Two-sided bounds on the π ionization energies of 2-fluorofuran

2-Fluorofuran, C₄H₃FO, is the planar ring O–C(F)–CH–CH–CH, numbered 1 to 5 in that order, with F6 on C2. The ring atoms lie on a circle in the yz plane, with z pointing from its centre to O1 and numbers increasing from +z towards +y, and outside bonds are radial. It has O1–C2 = 1.32, C2–C3 = 1.37, C3–C4 = 1.44, C4–C5 = 1.37, C5–O1 = 1.36, C2–F6 = 1.31 and C–H = 1.09 Å. Ĥ is the Coulomb Hamiltonian of 8 π electrons (36 more are frozen) in 6 orbitals: π₁² π₂² π₃² π₄² of Hartree–Fock (RHF) in cc-pVDZ, and the 2 virtual π combinations closest to the STO-3G space. Its rounded integrals define a finite-basis problem, not the continuum one. Energies are in eV, with totals counted from E(RHF) = −327.485 Eh. The Fock levels are π₁ −20.09 (69% on F6), π₂ −17.49 (55% on O1), π₃ −11.00 (37% on C4), π₄ −8.70 (36% on C5), π₅ 6.66 (33% on C2) and π₆ 9.26. Percentages are uncertified weights of orbitals on atoms and, below, of vectors in excitations i → a of the RHF determinant (only the largest are listed).

ψ is the lowest of 105 ¹A′ states (in Cs). Bound the vertical ionization energies I₁ ≤ I₂ ≤ …, counted within each symmetry, to ²A″ states of C₄H₃FO⁺ in the same orbitals, with trial spaces of up to n + 1 holes and n particles (1h, 2h1p, …) and sharp floors under higher levels. Bounds are rounded outwards. Widths are taken from the printed bounds; other table entries, intermediate steps and diagnostics use unrounded values.

As exceptions, the intervals for I + ε and comparisons between bounds come from the printed numbers. In the tables, the Ritz value θ₁ is an upper bound, and so is rounded up.

A converged Temple bound fixes ψ's energy at −1.3393. Counted from there, Ritz values θ_j are upper bounds on I_j. Let W be the Gram matrix of their residuals, with W₁₁ = σ₁². Let β_m be level m + 1, rounded down after an untimed diagonalization and proved by a Cholesky factorization, so that I_(m+1) ≥ β_m. If θ_m < β_m, the eigenvalues of the m×m matrix θ_j δ_jk − W_jk/√((β_m − θ_j)(β_m − θ_k)) are lower bounds on I₁ to I_m (Lehmann; Temple for m = 1).

²A″ has 210 states, beginning with 94% π₄ hole, 90% π₃ hole, 50% π₄² → π₅ and 37% π₂ hole, and β₁ = 10.70, β₂ = 14.85 and β₃ = 16.94. The bare π₄ hole has θ = 8.703 + 1.339, and 29% of its variance is from 2h1p terms; its largest part is 16% π₃ π₄² → π₅ π₆. At 3h2p, θ₁ = 8.951, θ₂ = 10.751, W₁₁ = 1.125, W₂₂ = 1.642 and |W₁₂| = 0.1331. Temple gives I₁ ≥ 8.951 − 1.125/(10.70 − 8.951) ≈ 8.30. For m = 2 the diagonal is 8.951 − 1.125/5.899 = 8.76 and 10.751 − 1.642/4.099 = 10.35, and the coupling 0.1331/√(5.899×4.099) = 0.0271, so I₁ ≥ 8.76 and I₂ ≥ 10.35.
space | size | ms | θ₁ | σ₁ | I₁ ≥ (m = 1) | I₁ ≥ (m = 2) | I₁ ≥ (m = 3) | I₂ without β₁
1h | 4 | 1 | 10.05 | 4.84 | −25.59 | −0.02 | – | [5.20, 12.34]
2h1p | 36 | 1 | 9.59 | 4.16 | −5.94 | 5.13 | 2.03 | [7.24, 11.60]
3h2p | 120 | 2 | 8.96 | 1.06 | 8.30 | 8.76 | 8.80 | [10.43, 10.76]
4h3p | 190 | 4 | 8.927 | 0.478 | 8.797 | 8.887 | 8.897 | [10.638, 10.719]
At 4h3p, m = 3 is 4.3 times as tight as Temple.

The best bounds, including those from β, compare with Koopmans' theorem (ε is the Fock level, as rounded) as follows, for the distinct tabulated levels enclosed to within 2 eV:
state | largest part | I | width/I | Koopmans' −ε | I + ε
1 ²A″ | 94% π₄ hole | [8.897, 8.927] | 0.34% | 8.70 | [0.197, 0.227]
2 ²A″ | 90% π₃ hole | [10.70, 10.719] | 0.18% | 11.00 | [−0.300, −0.281]